Ground-state bootstrap of a Fermi–Pasta–Ulam–Tsingou chain with fixed ends

On the whole of ℝ³, with ħ = 1, H = ½(p_x² + p_y² + p_z²) + V and
  V = [x³ + (y − x)³ + (z − y)³ − z³] + [x⁴ + (y − x)⁴ + (z − y)⁴ + z⁴] − 0.5x².
Bound the ground energy E₀ on both sides.

Bounds, including derived ones, are rounded outwards (lower ones down, upper ones up). Widths, growth factors and percentages come from the printed numbers.

Expanded, V = 2x⁴ − 4x³y + 6x²y² − 4xy³ + 2y⁴ − 4y³z + 6y²z² − 4yz³ + 2z⁴ + 3x²y − 3xy² + 3y²z − 3yz² − 0.5x². The partial derivatives of V are
  V_x = 8x³ − 12x²y + 12xy² − 4y³ + 6xy − 3y² − x
  V_y = −4x³ + 12x²y − 12xy² + 8y³ − 12y²z + 12yz² − 4z³ + 3x² − 6xy + 6yz − 3z²
  V_z = −4y³ + 12y²z − 12yz² + 8z³ + 3y² − 6yz
Stationarity, ⟨[H, O]⟩ = 0, gives
  O = xp_x: ⟨p_x²⟩ = 8⟨x⁴⟩ − 12⟨x³y⟩ + 12⟨x²y²⟩ − 4⟨xy³⟩ + 6⟨x²y⟩ − 3⟨xy²⟩ − ⟨x²⟩
  O = yp_y: ⟨p_y²⟩ = −4⟨x³y⟩ + 12⟨x²y²⟩ − 12⟨xy³⟩ + 8⟨y⁴⟩ − 12⟨y³z⟩ + 12⟨y²z²⟩ − 4⟨yz³⟩ + 3⟨x²y⟩ − 6⟨xy²⟩ + 6⟨y²z⟩ − 3⟨yz²⟩
  O = zp_z: ⟨p_z²⟩ = −4⟨y³z⟩ + 12⟨y²z²⟩ − 12⟨yz³⟩ + 8⟨z⁴⟩ + 3⟨y²z⟩ − 6⟨yz²⟩
  O = p_x: 8⟨x³⟩ − 12⟨x²y⟩ + 12⟨xy²⟩ − 4⟨y³⟩ + 6⟨xy⟩ − 3⟨y²⟩ − ⟨x⟩ = 0
  O = p_y: −4⟨x³⟩ + 12⟨x²y⟩ − 12⟨xy²⟩ + 8⟨y³⟩ − 12⟨y²z⟩ + 12⟨yz²⟩ − 4⟨z³⟩ + 3⟨x²⟩ − 6⟨xy⟩ + 6⟨yz⟩ − 3⟨z²⟩ = 0
So E₀ = ⟨ε⟩, with ε = 6x⁴ − 12x³y + 18x²y² − 12xy³ + 6y⁴ − 12y³z + 18y²z² − 12yz³ + 6z⁴ + 7.5x²y − 7.5xy² + 7.5y²z − 7.5yz² − x².

Every state has ⟨O†O⟩ ≥ 0, and the ground state also has ⟨O†[H, O]⟩ ≥ 0, as O cannot lower its energy. For O = ∂_x + W, with a polynomial W, these are ⟨P⟩ ≥ 0 and ⟨N⟩ ≥ 0, where
  P = xV_x + W² − W_x, N = ½V_xx − 2WV_x + 0.5|∇W|², and likewise in the other variables.

From below:
  O = ∂_x + 1.5x − 0.6y − 0.1z + 0.4x² + 0.9xy + 0.2xz − 0.6y² + 0.3yz − 0.3z²: P₁ = 8.16x⁴ − 11.28x³y + 0.16x³z + 12.33x²y² + 0.6x²yz − 0.2x²z² − 5.08xy³ + 0.3xy²z − 0.42xyz² − 0.12xz³ + 0.36y⁴ − 0.36y³z + 0.45y²z² − 0.18yz³ + 0.09z⁴ + 1.2x³ + 8.22x²y + 0.52x²z − 5.88xy² + 0.48xyz − 0.94xz² + 0.72y³ − 0.24y²z + 0.3yz² + 0.06z³ + 1.25x² − 1.8xy − 0.3xz + 0.36y² + 0.12yz + 0.01z² − 0.8x − 0.9y − 0.2z − 1.5
  O = ∂_y + 0.1 − 0.6x + 1.8y − 0.6z + 0.7x² − 0.8xy − 0.1y² + 1.1yz − 0.8z²: P₂ = 0.49x⁴ − 5.12x³y + 12.5x²y² + 1.54x²yz − 1.12x²z² − 11.84xy³ − 1.76xy²z + 1.28xyz² + 8.01y⁴ − 12.22y³z + 13.37y²z² − 5.76yz³ + 0.64z⁴ − 0.84x³ + 6.48x²y − 0.84x²z − 8.76xy² − 0.36xyz + 0.96xz² − 0.36y³ + 10.08y²z − 7.2yz² + 0.96z³ + 0.5x² − 2.32xy + 0.72xz + 3.22y² − 1.94yz + 0.2z² + 0.68x + 0.56y − 1.22z − 1.79
  O = ∂_z + 0.2 − 0.1x − 0.6y + 1.7z + 0.1x² − 0.1xz + 0.3y² − 0.6yz − 0.5z²: P₃ = 0.01x⁴ − 0.02x³z + 0.06x²y² − 0.12x²yz − 0.09x²z² − 0.06xy²z + 0.12xyz² + 0.1xz³ + 0.09y⁴ − 4.36y³z + 12.06y²z² − 11.4yz³ + 8.25z⁴ − 0.02x³ − 0.12x²y + 0.36x²z − 0.06xy² + 0.24xyz − 0.24xz² − 0.36y³ + 4.74y²z − 7.44yz² − 1.7z³ + 0.05x² + 0.12xy − 0.38xz + 0.48y² − 2.28yz + 2.69z² + 0.06x + 0.36y + 1.68z − 1.66
  ε − 0.5P₁ − 0.5P₂ − 0.5P₃ = 1.67x⁴ − 3.8x³y − 0.07x³z + 5.555x²y² − 1.01x²yz + 0.705x²z² − 3.54xy³ + 0.76xy²z − 0.49xyz² + 0.01xz³ + 1.77y⁴ − 3.53y³z + 5.06y²z² − 3.33yz³ + 1.51z⁴ − 0.17x³ + 0.21x²y − 0.02x²z − 0.15xy² − 0.18xyz + 0.11xz² + 0.21y²z − 0.33yz² + 0.34z³ − 1.9x² + 2xy − 0.02xz − 2.03y² + 2.05yz − 1.45z² + 0.03x − 0.01y − 0.13z + 2.475
This is 1.55 plus a sum of squares, whose exact Gram matrix has size 10.
Hence E₀ ≥ 1.55.

From above:
  O = ∂_x + 3.9x − 0.1y − 0.1z: N₄ = −62.4x⁴ + 95.2x³y + 1.6x³z − 96x²y² − 2.4x²yz + 33.6xy³ + 2.4xy²z − 0.8y⁴ − 0.8y³z − 46.8x²y + 24.6xy² + 1.2xyz − 0.6y³ − 0.6y²z + 19.8x² − 12.2xy − 0.2xz + 6y² + 3y + 7.115
  O = ∂_y − 0.1x + 4.3y: N₅ = −0.8x⁴ + 36.8x³y − 105.6x²y² + 104.8xy³ − 2.4xy²z + 2.4xyz² − 0.8xz³ − 68.8y⁴ + 103.2y³z − 103.2y²z² + 34.4yz³ + 0.6x³ − 27x²y + 51.6xy² + 1.2xyz − 0.6xz² − 51.6y²z + 25.8yz² + 6x² − 12xy + 12y² − 12yz + 6z² − 3x + 3z + 9.25
  O = ∂_z − 0.1x + 4.1z: N₆ = −0.8xy³ + 2.4xy²z − 2.4xyz² + 1.6xz³ + 32.8y³z − 98.4y²z² + 98.4yz³ − 65.6z⁴ + 0.6xy² − 1.2xyz − 24.6y²z + 49.2yz² + 6y² − 12yz + 12z² − 3y + 8.41
  −ε − 0.12N₄ − 0.11N₅ − 0.12N₆ − 0.03V_x + 0.01V_y + 0.05V_z = 1.576x⁴ − 3.472x³y − 0.192x³z + 5.136x²y² + 0.288x²yz − 3.464xy³ − 0.312xy²z + 0.024xyz² − 0.104xz³ + 1.664y⁴ − 3.192y³z + 5.16y²z² − 3.592yz³ + 1.872z⁴ − 0.346x³ + 1.566x²y − 1.68xy² − 0.132xyz + 0.066xz² + 0.072y³ + 1.68y²z − 1.722yz² + 0.36z³ − 2.006x² + 2.544xy + 0.024xz − 2.52y² + 2.52yz − 2.13z² + 0.36x − 0.33z − 2.8805
This is −4.5 plus a sum of squares, whose exact Gram matrix has size 10.
Hence E₀ ≤ 4.5.

Give weight 1 to x, y and z and weight 2 to each momentum. Both conditions, for all O up to a total weight, and stationarity, for products of two such O, form a semidefinite program in the moments. Its least and greatest ⟨H⟩ bound E₀, and its duals are checked exactly. The width between the bounds is relative to the zero-point energy, E₀ − min V ≈ 2.93.

constraints | free moments | lower | upper | width | seconds
⟨V⟩ with position moments only | 34 | −0.3728 | none | — | 0.03
weight 2, without ⟨O†[H, O]⟩ ≥ 0 | 28 | 1.73 | none | — | 0.04
weight 2 (13 operators) | 46 | 1.73 | 3.98 | 0.77 | 0.1
weight 3 (32 operators) | 134 | 2.537 | 2.67 | 0.045 | 2
weight 4 (71 operators) | 263 | 2.55279 | 2.5552 | 8.2×10⁻⁴ | 23

Trial states give E₀ ≤ 2.88 (Hartree product) and E₀ ≤ 2.55295 (24 oscillator states a variable). The bootstrap's upper bound passes the first at weight 3.

With constraints left out at weight 3, each bound's distance from the opposite end of the best interval, [2.55279, 2.55295], grows by the factor in brackets:

restriction | lower | upper
momenta appear in no product | 2.517 (×2.3) | 3.67 (×9.5)
no O above weight 2 mixes variables | 2.27 (×18) | 3.21 (×5.6)
no O above weight 2 mixes three variables | 2.537 (×1.0) | 2.67 (×1.0)
no O of weight 3 acts on y | 2.18 (×23) | 3.43 (×7.5)
no O of weight 3 acts on z | 2.24 (×20) | 3.32 (×6.5)

The same constraints bound other means. The further columns are uncertified.

mean of | certified at weight 3 | a loose optimum at weight 2, without ⟨O†[H, O]⟩ ≥ 0 | Hartree product state
x | [−0.003, 0.061] | −0.0011 | 0.098
y | [−0.039, 0.024] | −0.033 | 0.0059
z | [−0.063, −0.020] | −0.058 | −0.079
x² | [0.261, 0.302] | 0.42 | 0.22
y² | [0.264, 0.301] | 0.39 | 0.18
z² | [0.238, 0.264] | 0.34 | 0.20
xy | [0.092, 0.128] | 0.16 | 0.00058
yz | [0.083, 0.110] | 0.13 | −0.00047
xz | [0.035, 0.062] | 0.076 | −0.0078

The covariance of x and y is in [0.090, 0.131], so they are correlated. A Gaussian with variances 0.2, 0.18 and 0.19, centred at (0.09, 0.01, −0.07), gives E₀ ≤ 2.904, above the best upper bound by 12% of the zero-point energy. The harmonic approximation min V + ½Σω, with min V ≈ −0.373 and ω ≈ 1.35, 2.47, 3.18, gives 3.127, which is provably too high.